The second [3,1]S level of four electrons on a many-valley donor of charge 5, from its neighbours in Z

In an isotropic effective-mass model, four electrons with spin and valley labels are bound to a fixed charge Z = 5. In the continuum and in effective hartree, H = Σᵢ(pᵢ²/2 − 5/rᵢ) + Σᵢ<ⱼ 1/rᵢⱼ. The sector [3,1]S has an orbital function of Young symmetry [3,1] (three electrons can share an orbital, but not four), L = 0 and even parity, with multiplets at E₁ ≤ E₂ ≤ …. Separate calculations give lower bounds on Y = E₁ + E₂ for two other values of the attracting charge Z, and for each two orthonormal trial states whose sums have kinetic energy at most T, ⟨Σ1/rᵢ⟩ at least A and repulsion at most B:
Z | Y ≥ | T | A | B
4 | −34.9549 | 34.8947 | 20.7659 | 13.2744
6 | −89.1827 | 89.1783 | 33.5100 | 22.7035
For Z = 5 it's also known that −29.6804 ≤ E₁ ≤ −29.6255.
What do these prove about E₂ at Z = 5, with no new integrals?

Bounds are rounded outwards (lower ones down, upper ones up), with square roots rounded up and Y/Z² down. Gaps come from the printed bounds.

E₂ isn't a minimum over states, but by Ky Fan's principle Y is a minimum over orthonormal pairs (in one component of each multiplet), so each row gives an upper bound T − 5A + B. Shrinking all lengths by s makes that s²T − s(5A − B), whose least value is −(5A − B)²/(4T).
From Z = 4: 5A − B = 90.5551, so Y ≤ −55.6604 as it stands, and Y ≤ −58.7497 at s ≈ 1.2975.
From Z = 6: 5A − B = 144.8465, so Y ≤ −55.6682 as it stands, and Y ≤ −58.8161 at s ≈ 0.8121.

Without repulsion the sector begins with 1s³2s at −40.625; 1s³3s at −38.8889, so Y ≥ −(229/72)Z² ≥ −79.5139. Gaps below are measured from −58.8161, relative to the 20.6978 between these two.

1. In lengths 1/Z, H/Z² has a unit attracting charge and a positive repulsion of strength 1/Z. So Y/Z² can only rise as Z falls, and Y ≥ (5/6)² × (−89.1827) ≥ −61.9325, a gap of 15%.
2. A minimum of linear functions of Z is concave, and lies above its chords. As 5 = (1/2)·4 + (1/2)·6, Y ≥ (1/2)(−34.9549) + (1/2)(−89.1827) ≥ −62.0688, a gap of 16%. Even −(229/72)Z² alone would lose (229/72) × 1 × 1 = 3.18 to this chord, against the 3.25 lost here.
3. Likewise Y/Z² is concave in 1/Z. As 1/5 = (2/5)/4 + (3/5)/6, Y ≥ 25[(2/5)(−2.1846813) + (3/5)(−2.4772973)] ≥ −59.0063, a gap of 0.92%.
4. By the dilation above, √(−Y) is a maximum of the linear functions (ZA − B)/(2√T), so it's convex in Z. Then √(−Y) ≤ (1/2) × 5.912267 + (1/2) × 9.443660, and Y ≥ −58.9512, a gap of 0.65%.
5. Its slope never exceeds the limit √(229/72), so Z = 4 alone gives √(−Y) ≤ 5.912267 + 1 × 1.783412, and Y ≥ −59.2235, a gap of 2.0%.

Thus −58.9512 ≤ Y ≤ −58.8161, by step 4. Subtracting the opposite bounds on E₁ gives −29.3257 ≤ E₂ ≤ −29.1357, and E₂ − E₁ ≥ 0.2998. Uncertified, an interpolation of separate variational energies at Z = 4, 6, 10 and 18 gives Y ≈ −58.8513, and step 4 with those energies as inputs gives −58.9102. So of the gap of 0.1351, about 0.0352 is in the borrowed trial states, 0.0589 in the chord and 0.0410 in the given lower bounds.